Ground-state bootstrap of coupled anharmonic modes

On the whole of ℝ², with ħ = 1, H = 0.125p_x² + 0.5p_y² + V and
  V = 0.5x² + 0.1x⁴ + y² + 0.1y⁴ + 0.25x²y² + 0.1x³.
Bound the ground energy E₀ on both sides.

Bounds, including derived ones, are rounded outwards (lower ones down, upper ones up). Widths, growth factors and percentages come from the printed numbers, and keep two significant digits.

The ground state is invariant under y → −y. The partial derivatives of V are
  V_x = 0.4x³ + 0.5xy² + 0.3x² + x
  V_y = 0.5x²y + 0.4y³ + 2y
Stationarity, ⟨[H, O]⟩ = 0, gives
  O = xp_x: ⟨p_x²⟩ = 1.6⟨x⁴⟩ + 2⟨x²y²⟩ + 1.2⟨x³⟩ + 4⟨x²⟩
  O = yp_y: ⟨p_y²⟩ = 0.5⟨x²y²⟩ + 0.4⟨y⁴⟩ + 2⟨y²⟩
  O = p_x: 0.4⟨x³⟩ + 0.5⟨xy²⟩ + 0.3⟨x²⟩ + ⟨x⟩ = 0
So E₀ = ⟨ε⟩, with ε = 0.3x⁴ + 0.75x²y² + 0.3y⁴ + 0.25x³ + x² + 2y².

Every state has ⟨O†O⟩ ≥ 0, and the ground state also has ⟨O†[H, O]⟩ ≥ 0, as O cannot lower its energy. For O = ∂_x + W, with a polynomial W, these are ⟨P⟩ ≥ 0 and ⟨N⟩ ≥ 0, where
  P = 4xV_x + W² − W_x, N = ½V_xx − 2WV_x + 0.125W_x² + 0.5W_y², and likewise in the other variables, with their own ⟨p²⟩ from above as the first term of P.

From below:
  O = ∂_x + 2.2x + 0.1x² + 0.1y²: P₁ = 1.61x⁴ + 2.02x²y² + 0.01y⁴ + 1.64x³ + 0.44xy² + 8.84x² − 0.2x − 2.2
  O = ∂_y + 1.5y − 0.1xy: P₂ = 0.51x²y² + 0.4y⁴ − 0.3xy² + 4.25y² + 0.1x − 1.5
  ε − 0.125P₁ − 0.5P₂ = 0.09875x⁴ + 0.2425x²y² + 0.09875y⁴ + 0.045x³ + 0.095xy² − 0.105x² − 0.125y² − 0.025x + 1.025
This equals 0.977 + Σ vᵀGv, where the positive pivots of G's Gaussian elimination show that it is a sum of squares:
  v = (y², x², x, 1), G = [0.09875, 0.08625, 0.0235, −0.06675; 0.08625, 0.09875, 0.0225, −0.061; 0.0235, 0.0225, 0.017, −0.0125; −0.06675, −0.061, −0.0125, 0.048], pivots ≈ 0.099, 0.023, 0.011, 0.0014
  v = (xy, y), G = [0.07, 0.024; 0.024, 0.0085], pivots ≈ 0.070, 2.7×10⁻⁴
Hence E₀ ≥ 0.977.

From above:
  O = ∂_x + 2.4x: N₃ = −1.92x⁴ − 2.4x²y² − 1.44x³ − 4.2x² + 0.25y² + 0.3x + 1.22
  O = ∂_y + 1.6y: N₄ = −1.6x²y² − 1.28y⁴ + 0.25x² − 5.8y² + 2.28
  −ε − 0.23N₃ − 0.33N₄ + 0.03V_x = 0.1416x⁴ + 0.33x²y² + 0.1224y⁴ + 0.0932x³ + 0.015xy² − 0.1075x² − 0.1435y² − 0.039x − 1.033
This equals −1.08 + Σ vᵀGv:
  v = (y², x², x, 1), G = [0.1224, 0.105, 0.0245, −0.0733; 0.105, 0.1416, 0.0466, −0.069; 0.0245, 0.0466, 0.0305, −0.0195; −0.0733, −0.069, −0.0195, 0.047], pivots ≈ 0.12, 0.052, 0.013, 0.0021
  v = (xy, y), G = [0.12, −0.017; −0.017, 0.0031], pivots ≈ 0.12, 6.9×10⁻⁴
Hence E₀ ≤ 1.08.

Give weight 1 to x and y and weight 2 to each momentum. Both conditions, for all O up to a total weight, and stationarity, for products of two such O, form a semidefinite program in the moments. Its least and greatest ⟨H⟩ bound E₀, and its duals are checked exactly. The width between the bounds is relative to the zero-point energy, E₀ − min V ≈ 1.02.

constraints | free moments | lower | upper | width | seconds
⟨V⟩ with position moments only | 8 | −0.0001 | none | — | 0.01
weight 2, without ⟨O†[H, O]⟩ ≥ 0 | 7 | 0.989 | none | — | 0.02
weight 2 (8 operators) | 10 | 0.989 | 1.066 | 0.075 | 0.02
weight 3 (16 operators) | 20 | 1.022716 | 1.0239 | 0.0012 | 0.04
weight 4 (30 operators) | 30 | 1.02276416 | 1.0227659 | 1.7×10⁻⁶ | 0.1
weight 5 (50 operators) | 48 | 1.02276422 | 1.02276423 | 9.8×10⁻⁹ | 0.4

Trial states give E₀ ≤ 1.02301 (Hartree product) and E₀ ≤ 1.02276423 (44 oscillator states a variable). The bootstrap's upper bound passes the first at weight 4.

With constraints left out at weight 3, each bound's distance from the opposite end of the best interval, [1.02276422, 1.02276423], grows by the factor in brackets:

restriction | lower | upper
no O above weight 2 mixes variables | 1.0186 (×86) | 1.0288 (×5.3)
⟨O†O⟩ only without momenta | 0.633 (×8100) | 1.060 (×33)
⟨O†[H, O]⟩ ≥ 0 only to weight 2, stationarity kept | 0.989 (×700) | 1.066 (×38)
⟨O†O⟩ only to weight 2 | 0.989 (×700) | 1.066 (×38)
no O of weight 3 acts on y | 0.998 (×510) | 1.054 (×28)

The same constraints bound other means. The further columns are uncertified.

mean of | certified at weight 3 | a loose optimum at weight 2, without ⟨O†[H, O]⟩ ≥ 0 | Hartree product state
x | [−0.04486, −0.04396] | −0.048 | −0.044
x² | [0.2145, 0.2157] | 0.23 | 0.22
y² | [0.31701, 0.31794] | 0.34 | 0.32
x²y² | [0.0661, 0.0686] | 0.00077 | 0.068
x⁴ | [0.1363, 0.1401] | 0.13 | 0.14
p_x² | [1.1737, 1.1774] | 1.10 | 1.18

The variance of x is at least 0.212, so the dipole sum rule makes its polarizability at least 16 × 0.212² ≥ 0.719. A Gaussian with variances 0.21 and 0.32, centred at (−0.05, 0), gives E₀ ≤ 1.02379, above the best upper bound by 0.10% of the zero-point energy. The harmonic approximation min V + ½Σω, with min V ≈ 0 and ω ≈ 0.5, 1.414, gives 0.957, which is provably too low.